Ising model on the Shastry–Sutherland lattice, with J₁, J₂, J₄, W and h

The infinite Shastry–Sutherland lattice has sites (1,−2), (−2,−1), (2,1), (−1,2), repeated with periods (6,0) and (0,6), with metric R² = x² + y². Each site has a spin σ = ±1, and H = Σ J σᵢσⱼ + Σ W σᵢσⱼσₖ − Σ h σᵢ, counting each pair once, with couplings labelled by symmetry class. W acts on every image of the triangle (2,1), (−1,2), (1,4) (1 per site).

class | R² | example | pairs per site
1 | 8 | (4,−1) to (2,1) | 1/2
2 | 10 | (2,1) to (−1,2) | 2
4 | 32 | (1,−2) to (5,2) | 1/2

Bound the ground-state energy per site, E₀, for (J₁, J₂, J₄, W, h) = (3, 1, −1, −1, 1), (4, 1, 3, 1, 1), (6, 4, 6, −3, 16), (3, 1, −1, 1, 2) and (8, 1, −2, −1, 1).

With spatial averages M = ⟨σ⟩, C = ⟨σᵢσⱼ⟩ and T = ⟨σᵢσⱼσₖ⟩, the energy per site is E = (1/2)J₁C₁ + 2J₂C₂ + (1/2)J₄C₄ + WT − hM. An inequality that holds in every state of a small cluster can be averaged over all the cluster's symmetry images. That makes it a linear constraint on these moments in any configuration, periodic or not. Below, a, b, c, … are the values on a cluster's sites, in order, and brackets give the classes of their pairs. Each step adds a constraint that the last optimum violates, and minimizes E again. The steps were picked from a wider search, with the final certificate known.

For (3, 1, −1, −1, 1), E = −M + (3/2)C₁ + 2C₂ − (1/2)C₄ − T. Term by term, E ≥ −6 at the moments (M, C₁, C₂, C₄, T) = (1, −1, −1, 1, 1).
On the pair a (2,1), b (−1,2) [in class 2], L₁ = ⟨(1−a)(1−b)⟩ = 1 − 2M + C₂ ≥ 0. It was −2 at the last optimum; now linear programming gives E ≥ −5 at (0, −1, −1, 1, 1).
On the triangle a (2,1), b (−1,2), c (1,4) [bc in class 1; ab, ac in 2], ⟨(a+b+c)²⟩ = 3 + 2C₁ + 4C₂ ≥ 1, as the sum is odd, so L₂ = 1 + C₁ + 2C₂ ≥ 0. It was −2; now E ≥ −7/2 at (1/2, −1, 0, 1, 1).
On (4,−1), (2,1) [in class 1], L₃ = ⟨(1−a)(1−b)⟩ = 1 − 2M + C₁ ≥ 0. It was −1; now E ≥ −3 at (1/3, −1/3, −1/3, 1, 1).
On (2,1), (−1,2), (1,4) [bc in 1; ab, ac in 2; abc in T], L₄ = ⟨(1−a)(1−b)(1−c)⟩ = 1 − 3M + C₁ + 2C₂ − T ≥ 0. It was −2; now E ≥ −8/3 at (−1/3, −1, 0, 1, 1).
On the sites of L₃, L₅ = ⟨(1+a)(1+b)⟩ = 1 + 2M + C₁ ≥ 0. It was −2/3; now E ≥ −7/3 at (−1/3, −1/3, −1/3, 1, 1).
The certificate is E + 7/3 = (1/3)L₂ + (2/3)L₄ + (1/2)L₅ + (1/2)(1 − C₄) + (1/3)(1 − T), in which no term is negative. From above, a search of periodic cells suggests σ = +1 only where y ≡ 1, 5 mod 9 (12-site cell). Per cell 4 of 6, 16 of 24 and 0 of 6 pairs are antiparallel, which matches the optimum, so E₀ = −7/3.
Relative to the ordering energy (a uniformly random configuration’s energy minus this one’s), 7/3, the gap went 157%, 114%, 50%, 29%, 14%, 0, and dropping one constraint reopens it to 11% (L₂), 29% (L₄) or 14% (L₅). For general couplings the multipliers are (5J₂ − J₁ − h)/3 on L₂, (J₁ − 2J₂ + h)/3 on L₄, (J₁ − 2J₂)/2 on L₅, −J₄/2 on (1 − C₄) and (2J₂ − J₁ − 3W − h)/3 on (1 − T). Varying h alone, the proof holds for −1 ≤ h ≤ 2. Above 2 the structure is beaten by σ = −1 only where y ≡ 0, 1 mod 4 (8-site cell), with moments (0, −1, 0, 1, 0).

For (4, 1, 3, 1, 1), E = −M + 2C₁ + 2C₂ + (3/2)C₄ + T. With L₁ to L₅, E ≥ −9/2 at (0, −1, 0, −1, −1).
On the sites of L₄, L₆ = ⟨(1+a)(1−b)(1−c)⟩ = 1 − M + C₁ − 2C₂ + T ≥ 0. It was −1; now E ≥ −25/6 at (1/3, −1/3, −1/3, −1, −1).
On (1,−2), (2,1), (5,2) [ab, bc in 2; ac in 4], (a+b+c)² ≥ 1 gives L₇ = 1 + 2C₂ + C₄ ≥ 0. It was −2/3; now E ≥ −7/2 at (0, −1, 0, −1, 0).
The certificate is E + 7/2 = L₂ + L₆ + L₇ + (1/2)(1 + C₄). Take σ = −1 only where x ≡ 1 mod 3 (4-site cell). Per cell 2 of 2, 4 of 8 and 2 of 2 pairs are antiparallel, which matches the optimum, so E₀ = −7/2.
Relative to the ordering energy, 7/2, the gap went 29%, 19%, 0, and dropping one constraint reopens it to 14% (L₂), 29% (L₆) or 19% (L₇). For general couplings the multipliers are (J₁ − W − h)/2 on L₂, (h − W)/2 on L₃, W on L₆, (2J₂ + 3W + h − J₁)/2 on L₇ and (J₁ − 2J₂ + J₄ − 3W − h)/2 on (1 + C₄). Varying W alone, the proof holds for 1/3 ≤ W ≤ 1.

For (6, 4, 6, −3, 16), E = −16M + 3C₁ + 8C₂ + 3C₄ − 3T. With L₁ to L₇, E ≥ −11 at (1, 1, 1, −1, 1).
On (1,−2), (5,2) [in class 4], L₈ = ⟨(1−a)(1−b)⟩ = 1 − 2M + C₄ ≥ 0. It was −2; now E ≥ −7 at (1/3, −1/3, −1/3, −1/3, −1).
The certificate is E + 7 = L₁ + 3L₄ + (1/2)L₇ + (5/2)L₈. Take σ = −1 only where y ≡ 1, 8 mod 9 (12-site cell). Per cell 0 of 6, 16 of 24 and 4 of 6 pairs are antiparallel, and the moments are (1/3, 1, −1/3, −1/3, 1/3), so E₀ = −7.
Relative to the ordering energy, 7, the gap went 57%, 0, and dropping one constraint reopens it to 11% (L₁), 86% (L₄), 14% (L₇) or 57% (L₈). The simpler choice of σ = −1 only where x − y ≡ 1 mod 3 (4-site cell) has moments (1/2, 0, 0, 0, −1/2), so the certificate's nonzero term is L₇ = 1, and it lies (1/2)·1 = 1/2 above the lower bound.

For (3, 1, −1, 1, 2), E = −2M + (3/2)C₁ + 2C₂ − (1/2)C₄ + T. With L₁ to L₈, E ≥ −10/3 at (1/3, −1/3, −1/3, 1, −1).
The certificate is E + 10/3 = (1/3)L₁ + (5/6)L₂ + (2/3)L₃ + (1/2)(1 − C₄) + (1 + T). Take σ = −1 only where y ≡ 1, 5 mod 9 (12-site cell). Per cell 4 of 6, 16 of 24 and 0 of 6 pairs are antiparallel, which matches the optimum, so E₀ = −10/3.
Relative to the ordering energy, 10/3, dropping one constraint reopens the gap to 20% (L₂). Dropping just L₁ or L₃ costs nothing. As C₁ = −1/3 − (2/3)L₁ + (1/3)L₂ + (2/3)L₃, any configuration within ε of E₀ has −1/3 − 2ε ≤ C₁ ≤ −1/3 + ε.

For (8, 1, −2, −1, 1), E = −M + 4C₁ + 2C₂ − C₄ − T. With L₁ to L₈, E ≥ −5 at (0, −1, 0, 1, 0).
The certificate is E + 5 = L₄ + L₅ + 2(1 + C₁) + (1 − C₄). Take σ = −1 only where y ≡ 0, 1 mod 4 (8-site cell). Per cell 4 of 4, 8 of 16 and 0 of 4 pairs are antiparallel, which matches the optimum, so E₀ = −5.
Relative to the ordering energy, 5, dropping one constraint reopens the gap to 20% (L₄) or 13% (L₅). For general couplings the multipliers are J₂ + W on L₂, −W on L₄, (−3W − h)/2 on L₅, (J₁ − 2J₂ + 3W + h)/2 on (1 + C₁) and −J₄/2 on (1 − C₄). Varying h alone, the proof holds for −3 ≤ h ≤ 3.

The searches whose results were kept took 0.4 s.